The order of the levels of a one-electron model of Tc²⁵⁺

In the continuum in three dimensions, H = −½∇² + V(r) in atomic units, with V(r) = −(26 + 17/(1 + 5.7(e^(1.4r) − 1)))/r. The parameters are round model values. A level's label starts with its number of radial nodes plus ℓ + 1. In what order do the bound levels come, as 18 spin-½ particles fill them, and how short a proof does each step have?

Bounds are rounded outwards (lower ones down, upper ones up), and each staircase's heights away from the curve that it bounds, sometimes with an extra margin. Gaps between levels come from the printed numbers.

At a fixed energy ε, w = √r times the radial function obeys w″ = Qw in the variable ln r, with Q = (ℓ + ½)² + 2r²(V − ε). By Sturm's theorem its zeros count the sector's levels below ε, and raising Q can only remove zeros. So a staircase above Q can prove that one level is below ε, and a staircase below Q that the next is above. The table lists consecutive levels from a validated integration, with the running number of states. It then gives the gap to the next level, between the middles of their intervals and relative to the lower one's binding energy, a separating ε, and the fewest steps found for the two staircases, with at most 60 each and round radii.

level | E between | states | gap | ε | steps
1s | −815.2 and −815.1 | 2 | 80% | −358 | 5 + 4
2s | −161.93 and −161.92 | 4 | 3.6% | – | none found
2p | −156.11 and −156.10 | 10 | 62% | −108 | 6 + 6
3s | −59.78 and −59.77 | 12 | 3.7% | – | none found
3p | −57.54 and −57.53 | 18 | 6.2% | −55 | 53 + 52
3d | −53.97 and −53.96 | 28 | 45% | −42 | 6 + 11
4s | −29.731 and −29.730 | 30 | 3.3% | – | none found
4p | −28.748 and −28.747 | 36 | 5.3% | – | none found
4d | −27.22 and −27.21 | 46 | – | – | –
In this model the 18 particles close the 3p shell, at least 3.56 below 3d.

Three of these pairs of staircases are written out below. On a step of height ±k², let a be k times its length in ln r. Then y = w′/w becomes k(y + k tanh a)/(k + y tanh a) for +k², and k(y − k tan a)/(k + y tan a) for −k². A finite first step starts w at y = k, and the last step adds a zero if it's entered with y < −k. A wall is an infinitely high step, which starts w at zero or ends the count. Each row gives the radius where a step ends, its height (proved in interval arithmetic), a, the new y and the zeros so far. The proof itself uses unrounded a and y.

For 1s < −358, Q = 0.25 − 52r + 716r² − 340r/(57e^(1.4r) − 47), and a staircase above Q must give at least one zero:
r | height | a | y | zeros
0.0081 | 0.26 | – | 0.5099 | 0
0.0195 | −0.38 | 0.5416 | 0.09286 | 0
0.077 | −1.06 | 1.414 | −4.087 | 0
0.155 | 7.18 | 1.875 | 3.363 | 1
∞ | wall | – | – | 1

For 2s > −358, Q = 0.25 − 52r + 716r² − 340r/(57e^(1.4r) − 47), and a staircase below Q must give at most one zero:
r | height | a | y | zeros
0.00245 | 0.04 | – | 0.2000 | 0
0.0097 | −0.5 | 0.9730 | −0.5924 | 0
0.12 | −1.77 | 3.346 | −0.9575 | 1
∞ | 2.32 | – | k ≈ 1.523 | 1

For 2p < −108, Q = 2.25 − 52r + 216r² − 340r/(57e^(1.4r) − 47), and a staircase above Q must give at least one zero:
r | height | a | y | zeros
0.041 | 2.26 | – | 1.503 | 0
0.076 | −0.56 | 0.4618 | 0.5654 | 0
0.195 | −2.02 | 1.339 | −2.033 | 0
0.26 | 0.81 | 0.2589 | −4.216 | 0
0.4 | 13.44 | 1.579 | 15.08 | 1
∞ | wall | – | – | 1

For 3s > −108, Q = 0.25 − 52r + 216r² − 340r/(57e^(1.4r) − 47), and a staircase below Q must give at most two zeros:
r | height | a | y | zeros
0.0021 | 0.07 | – | 0.2646 | 0
0.007 | −0.33 | 0.6916 | −0.1528 | 0
0.016 | −1.01 | 0.8308 | −1.504 | 0
0.062 | −3.54 | 2.549 | −0.1533 | 1
0.31 | −4.94 | 3.577 | −1.227 | 2
∞ | 2.31 | – | k ≈ 1.520 | 2

For 3d < −42, Q = 6.25 − 52r + 84r² − 340r/(57e^(1.4r) − 47), and a staircase above Q must give at least one zero:
r | height | a | y | zeros
0.09 | 6.26 | – | 2.502 | 0
0.145 | 0.52 | 0.3439 | 1.276 | 0
0.2 | −1.68 | 0.4168 | 0.4888 | 0
0.43 | −3.14 | 1.356 | −3.374 | 0
0.67 | 6.81 | 1.157 | 20.38 | 1
∞ | wall | – | – | 1

For 4s > −42, Q = 0.25 − 52r + 84r² − 340r/(57e^(1.4r) − 47), and a staircase below Q must give at most three zeros:
r | height | a | y | zeros
0.00165 | 0.1 | – | 0.3162 | 0
0.0041 | −0.1 | 0.2878 | 0.1718 | 0
0.0077 | −0.4 | 0.3986 | −0.08489 | 0
0.014 | −0.9 | 0.5672 | −0.7308 | 0
0.023 | −1.6 | 0.6279 | −2.841 | 0
0.066 | −4.3 | 2.186 | 0.03199 | 1
0.1 | −6 | 1.018 | −3.855 | 1
0.53 | −10.4 | 5.378 | 0.09949 | 3
0.65 | −6.2 | 0.5082 | −1.259 | 3
0.8 | −0.4 | 0.1313 | −1.822 | 3
∞ | 10.2 | – | k ≈ 3.194 | 3